Casimir bounds for a Heisenberg magnet on an infinite decorated chain of three sites per cell

Site i has spin sᵢ and spin vector Sᵢ (ħ = 1). H is the sum of h over all shifts of the site numbers by multiples of 3. Enclose the ground-state energy per cell, e₀, for
  (a) h = 3S₁·S₂ + 2S₁·S₃ + 3S₂·S₃ + S₂·S₅, with all spins 1/2
  (b) h = S₁·S₂ + S₁·S₃ + S₂·S₃ + 3S₂·S₅, with all spins 1/2

Bounds are rounded outwards (lower ones down, upper ones up). Percentages come from the rounded numbers as printed.

(a) Giving each term its own lowest eigenvalue, e₀ ≥ −27/4. Larger blocks can do better, and the addition of angular momenta solves some of them. Translates of a term count as the same term.

If the spins of two groups of sites add up to p ≥ q, the scalar product of their spin vectors is at least −q(p + 1). Allowing stars (a site with some of its neighbours), write h as the sum of the left sides in
  S₁·(S₂ + S₃) ≥ −(1/2)·2 = −1
  (3/2)S₂·(S₁ + S₃) ≥ −(3/2)·(1/2)·2 = −3/2
  (1/2)S₅·(S₂ + S₄ + S₆ + S₈) ≥ −(1/2)·(1/2)·3 = −3/4
  S₃·(S₁ + S₂) ≥ −1
The shared terms add up: 1 + 3/2 + 1/2 = 3 for S₁·S₂; 1 + 1 = 2 for S₁·S₃; 3/2 + 1/2 + 1 = 3 for S₂·S₃; (1/2)·2 = 1 for S₂·S₅. So e₀ ≥ −17/4 = −4.25.

Over all pairs of a group with total spin S, Σ Sᵢ·Sⱼ = [S(S+1) − Σ sᵢ(sᵢ+1)]/2. Allowing fully connected groups, write h as the sum of the left sides in
  (1/2)S₂·(S₁ + S₃) ≥ −(1/2)·(1/2)·2 = −1/2
  (1/2)S₅·(S₂ + S₄ + S₆ + S₈) ≥ −3/4
  2[S₁·S₂ + S₁·S₃ + S₂·S₃] ≥ 2(3/4 − 3·(3/4))/2 = −3/2
Here 1/2 + 1/2 + 2 = 3 for S₁·S₂, S₂·S₃; (1/2)·2 = 1 for S₂·S₅. So e₀ ≥ −11/4 = −2.75.

For an upper bound, take the state, repeated every six sites, with
  S₂ and S₁ + S₃ (spin 1) coupled to spin 1/2 down, with scalar product −1 and ⟨S₁ᶻ⟩ = ⟨S₃ᶻ⟩ = −1/3, ⟨S₂ᶻ⟩ = 1/6
  S₄ + S₆ (spin 1) and S₅ coupled to spin 1/2 up, with scalar product −1 and ⟨S₄ᶻ⟩ = ⟨S₆ᶻ⟩ = 1/3, ⟨S₅ᶻ⟩ = −1/6
In a group of sites at its largest spin p, Sᵢ acts as sᵢ/p times the group's spin, and an inner bond gives sᵢsⱼ. The moments follow from a rule: if spins p and q are coupled to total spin S with Sᶻ = S, the first has the mean z component [S(S+1) + p(p+1) − q(q+1)]/(2S + 2). A bond between separate factors of the state gives ⟨Sᵢᶻ⟩⟨Sⱼᶻ⟩. Two cells give e₀ ≤ [3·(−1/2) + 2·(1/4) + 3·(−1/2) + (1/6)·(−1/6) + 3·(−1/2) + 2·(1/4) + 3·(−1/2) + (−1/6)·(1/6)]/2 = −91/36 ≤ −2.5277.

Hence −2.75 ≤ e₀ ≤ −2.5277, a gap of 8.8% of the trial energy's depth below the spectrum's mean (at 0). A ring of 12 sites gives −2.584 (uncertified).

(b) Term by term, e₀ ≥ −9/2.

Allowing stars, write h as the sum of the left sides in
  S₁·S₃ ≥ −(1/2)·(3/2) = −3/4
  (1/2)S₅·(S₂ + S₈) ≥ −1/2
  S₅·(S₂ + S₄ + S₆ + S₈) ≥ −(1/2)·3 = −3/2
Here (1/2)·2 + 1·2 = 3 for S₂·S₅. So e₀ ≥ −11/4 = −2.75.

Allowing fully connected groups, write h as the sum of the left sides in
  (3/2)S₅·(S₂ + S₈) ≥ −3/2
  S₁·S₂ + S₁·S₃ + S₂·S₃ ≥ (3/4 − 3·(3/4))/2 = −3/4
Here (3/2)·2 = 3 for S₂·S₅. So e₀ ≥ −9/4 = −2.25.

For an upper bound, take the state, repeated every six sites, with
  the singlets S₁·S₃ = S₄·S₆ = S₅·S₈ = −3/4
Two cells give e₀ ≤ [−3/4 − 3/4 + 3·(−3/4)]/2 = −15/8 = −1.875.

Hence −2.25 ≤ e₀ ≤ −1.875, a gap of 20% of the trial energy's depth below the spectrum's mean (at 0). A ring of 12 sites gives −2.250.